Barta's bound for the XY model on a 13-site fragment of the honeycomb lattice

For 13 spins 1/2, H = Σ (SᵢˣSⱼˣ + SᵢʸSⱼʸ) over 12 bonds: 1–3, 2–4, 3–4, 3–5, 5–6, 6–7, 7–8, 8–9, 9–10, 10–11, 10–12, 11–13. Bound the lowest energy E with total Sᶻ = 1/2, and the step from E to the lowest energy with Sᶻ = 3/2.

Bounds are rounded outwards (lower ones down, upper ones up) unless marked “about”, and the stars' minima are rounded down. Errors and the step's range come from the printed bounds.

Rotating the sublattice {2,3,6,8,10,13} by π about z (Marshall) makes every exchange element −1/2, so E ≥ min Hψ/ψ for any ψ > 0 on the 1716 configurations with 6 spins down. If a counts antiparallel bonds, ψ = 1 has Hψ/ψ = −0.5a. As a is at most 12 and averages 12×2×6×7/(13×12) = 84/13, −6 ≤ E ≤ −3.230.

Take ψ = tᵃ with t = 1.19. Exchanging an antiparallel bond's spins adds −½t^(the change in a) to the diagonal energy. The worst configuration at each a:
a | configurations | down spins of the worst | Hψ/ψ
12 | 1 | {2,3,6,8,10,13} | −½(2t⁻¹ + 6t⁻² + 4t⁻³) ≥ −4.146
11 | 10 | {2,3,6,8,10,11} | −½(t + 1 + 2t⁻¹ + 5t⁻² + 2t⁻³) ≥ −4.295
10 | 47 | {3,4,6,8,10,11} | −½(2t + 2 + 2t⁻¹ + 4t⁻²) ≥ −4.443
9 | 132 | {2,3,5,8,10,11} | −½(t² + t + 3 + 3t⁻¹ + t⁻²) ≥ −4.417
8 | 267 | {1,4,6,7,10,11} | −½(2t² + 2t + 2 + 2t⁻¹) ≥ −4.447
7 | 396 | {1,2,6,7,10,11} | −½(3t² + 3t + 1) ≥ −4.410
6 | 375 | {2,5,6,9,10,11} | −½(t³ + 3t² + 2t) ≥ −4.157
5 | 278 | {2,5,6,9,10,12} | −½(2t³ + 2t² + t) ≥ −3.697
4 | 146 | {1,3,5,9,10,12} | −½(2t³ + 2t²) ≥ −3.102
3 | 50 | {1,2,3,4,8,9} | −½(2t³ + t²) ≥ −2.394
2 | 12 | {1,2,3,4,11,13} | −½(2t³) ≥ −1.686
1 | 2 | {1…6} | −½(t²) ≥ −0.709
So E ≥ −4.447. Raising t worsens the row a = 8, and lowering it a = 10. Numerically, those values of a hold 24% and 18% of the true state's weight.

For comparison, a star of d bonds with Sᶻ = m has its lowest level at −Δ/4 − ½√((d+1)²/4 + (Δ² − 1)m²) if |m| ≤ (d − 1)/2, where Δ = 0 is the zz coupling. Its polarized states, at Δd/4, lie higher. H is the sum of the stars of 1, 2 and 3 bonds around {2,3,6,8,10,13}, with the minima −2/4, −½√(1.5² − 1×0.5²) and −4/4, so E ≥ −2×0.5 − 2×0.708 − 2×1 = −4.416.

The eigenvector certifies −3.89313 ≤ E ≤ −3.89312. Barta's and Rayleigh's bounds, each optimized, with parameters counted after symmetry and errors relative to that upper end:
  tᵃ (1 parameter): −4.445 (14%) and −3.674 (5.6%)
  a factor per bond and site (12 parameters, 0.1 s): −4.167 (7.0%) and −3.760 (3.4%)
  + pairs at distance 2 (19 parameters, 0.2 s): −4.064 (4.4%) and −3.832 (1.6%)
  + all pairs (41 parameters, 0.6 s): −3.932 (1.0%) and −3.89212 (0.026%)
Rayleigh's best t is about 1.348, and at its unrounded value Barta's bound is about −5.3.

With 5 spins down, such functions give [−3.7, −3.6497]. So by them alone the step lies between −3.7 + 3.89212 = 0.19212 and −3.6497 + 3.932 = 0.2823. That sector's eigenvector certifies [−3.65247, −3.65246], and the two eigenvectors narrow the difference to [0.24065, 0.24067].